A sum of squares for an Ising model with transverse fields on some sites on two triangles that share a side

Each site has a spin ½ with Pauli matrices X, Y, Z, and a string is a product of these. Enclose the lowest eigenvalue E₀ of
  (a) H = 3Z₁Z₂ + 3Z₁Z₃ + Z₂Z₃ + Z₂Z₄ + 3Z₃Z₄ − 2X₂
  (b) H = −Z₁Z₂ − Z₁Z₃ − 2Z₂Z₃ − Z₂Z₄ − Z₃Z₄ − 2X₂
  (c) H = −2Z₁Z₂ − 2Z₁Z₃ − 4Z₂Z₃ − 2Z₂Z₄ − 2Z₃Z₄ − 2X₁ − X₂ − X₃

Bounds are rounded outwards (lower ones down, upper ones up). Unless stated otherwise, percentages come from the rounded numbers as printed.

(a) Giving each term its own lowest eigenvalue, E₀ ≥ −13. The aim is to write the energy as a constant plus squares A†A, whose means cannot be negative. In A†A, two strings with real coefficients leave a cross term only if they commute, and a relative factor i reverses that. Take
  A₁ = 3Z₁ + 4Z₂ + Z₃ + Z₄ − 2iY₂
    A₁†A₁ = 31 + 24Z₁Z₂ + 6Z₁Z₃ + 6Z₁Z₄ + 8Z₂Z₃ + 8Z₂Z₄ − 16X₂ + 2Z₃Z₄
Let W = A₁†A₁, and compare it with the energy term by term:
operator | coefficient in W | in 8H
Z₁Z₂ | 24 | 24
Z₁Z₃ | 6 | 24
Z₂Z₃ | 8 | 8
Z₂Z₄ | 8 | 8
Z₃Z₄ | 2 | 24
X₂ | −16 | −16
Z₁Z₄ | 6 | 0
1 | 31 | 0
So 8H = W − 31 + 18Z₁Z₃ + 22Z₃Z₄ − 6Z₁Z₄. As ⟨W⟩ ≥ 0 and no string's mean exceeds 1 in size, E₀ ≥ (−31 − 18 − 22 − 6)/8 = −77/8 = −9.625.

For an upper bound, take these blocks side by side (unnormalized, with Z = 1 on ↑):
  |↑↓⟩ on sites 1 and 3, with ⟨Z₁⟩ = 1, ⟨Z₃⟩ = ⟨Z₁Z₃⟩ = −1
  |↑↑⟩ + 3|↓↑⟩ on sites 2 and 4, with ⟨X₂⟩ = 3/5, ⟨Z₂⟩ = ⟨Z₂Z₄⟩ = −4/5, ⟨Z₄⟩ = 1
A term's mean is the product of its parts' means in the blocks. This gives ⟨H⟩ = 3·(−4/5) + 3·(−1) + (−4/5)·(−1) − 4/5 + 3·(−1) − 2·(3/5) = −48/5 = −9.6.

Hence −9.625 ≤ E₀ ≤ −9.6, a gap of 0.26% of the trial energy's depth below the spectrum's mean (at 0). Numerically (uncertified) E₀ ≈ −9.6056, so the lower bound has 78% of the slack.

(b) Term by term, E₀ ≥ −8. H is unchanged by the site permutation (1 4). Average the ground state over the group that this generates, and write ≃ between operators that then have equal means. Then H ≃ −2Z₁Z₂ − 2Z₁Z₃ − 2Z₂Z₃ − 2X₂. Take
  A₁ = 9Z₁Z₂ − 4iZ₁Y₂ − 8Z₁Z₄
    A₁†A₁ = 161 − 72X₂ − 144Z₂Z₄ ≃ 161 − 72X₂ − 144Z₁Z₂
  A₂ = 4Z₂Z₃ − 8X₂ − 9iY₂Z₃
    A₂†A₂ = 161 − 72X₂ − 144Z₂Z₃
Let W = A₁†A₁ + A₂†A₂:
operator | in W | in 72H
Z₁Z₂ | −144 | −144
Z₁Z₃ | 0 | −144
Z₂Z₃ | −144 | −144
X₂ | −72 − 72 = −144 | −144
1 | 161 + 161 = 322 | 0
So 72H ≃ W − 322 − 144Z₁Z₃. Thus E₀ ≥ (−322 − 144)/72 = −233/36 ≥ −6.4723.

For an upper bound, take these blocks side by side:
  4|↑↑↑⟩ + |↑↓↑⟩ on sites 1, 2 and 3, with ⟨X₂⟩ = 8/17, ⟨Z₂⟩ = ⟨Z₁Z₂⟩ = ⟨Z₂Z₃⟩ = 15/17, ⟨Z₃⟩ = ⟨Z₁Z₃⟩ = 1
  |↑⟩ on site 4, with ⟨Z₄⟩ = 1
This gives ⟨H⟩ = −15/17 − 1 − 2·(15/17) − 15/17 − 1 − 2·(8/17) = −110/17 ≤ −6.4705.

Hence −6.4723 ≤ E₀ ≤ −6.4705, a gap of 0.028% of the trial energy's depth below the spectrum's mean (at 0). Numerically E₀ ≈ −6.47214, so the upper bound has 91% of the slack. Of the unrounded lower bound's slack in the ground state, in shares rounded to add up, the squares in turn hold 50%, 50%, and the leftover terms 0%.

(c) Term by term, E₀ ≥ −16. H is unchanged by the site permutation (2 3). Average the ground state over the group that this generates, and write ≃ between operators that then have equal means. Then H ≃ −4Z₁Z₂ − 4Z₂Z₃ − 4Z₂Z₄ − 2X₁ − 2X₂. Take
  A₁ = 5Z₁Z₂ − 2Z₁Z₃ − iZ₁Y₂ − 3Z₁Z₄
    A₁†A₁ = 39 − 20Z₂Z₃ − 10X₂ − 30Z₂Z₄ + 12Z₃Z₄ ≃ 39 − 20Z₂Z₃ − 10X₂ − 18Z₂Z₄
  A₂ = 2 − 2Z₁Z₂ + iY₁Z₂
    A₂†A₂ = 9 − 8Z₁Z₂ − 4X₁
Let W = 2A₁†A₁ + 5A₂†A₂:
operator | in W | in 10H
Z₁Z₂ | 5·(−8) = −40 | −40
Z₂Z₃ | 2·(−20) = −40 | −40
Z₂Z₄ | 2·(−18) = −36 | −40
X₁ | 5·(−4) = −20 | −20
X₂ | 2·(−10) = −20 | −20
1 | 2·39 + 5·9 = 123 | 0
So 10H ≃ W − 123 − 4Z₂Z₄. Thus E₀ ≥ (−123 − 4)/10 = −127/10 = −12.7.

For an upper bound, take these blocks side by side:
  4|↑↑↑⟩ + |↓↑↑⟩ on sites 1, 2 and 3, with ⟨X₁⟩ = 8/17, ⟨X₂⟩ = ⟨X₃⟩ = 0, ⟨Z₂⟩ = ⟨Z₃⟩ = ⟨Z₂Z₃⟩ = 1, ⟨Z₁Z₂⟩ = ⟨Z₁Z₃⟩ = 15/17
  |↑⟩ on site 4, with ⟨Z₄⟩ = 1
This gives ⟨H⟩ = −2·(15/17) − 2·(15/17) − 4 − 2 − 2 − 2·(8/17) = −212/17 ≤ −12.4705.

Hence −12.7 ≤ E₀ ≤ −12.4705, a gap of 1.8% of the trial energy's depth below the spectrum's mean (at 0). Numerically E₀ ≈ −12.6023, so the upper bound has 57% of the slack. The squares hold 39%, 57%, and the leftover terms 4%.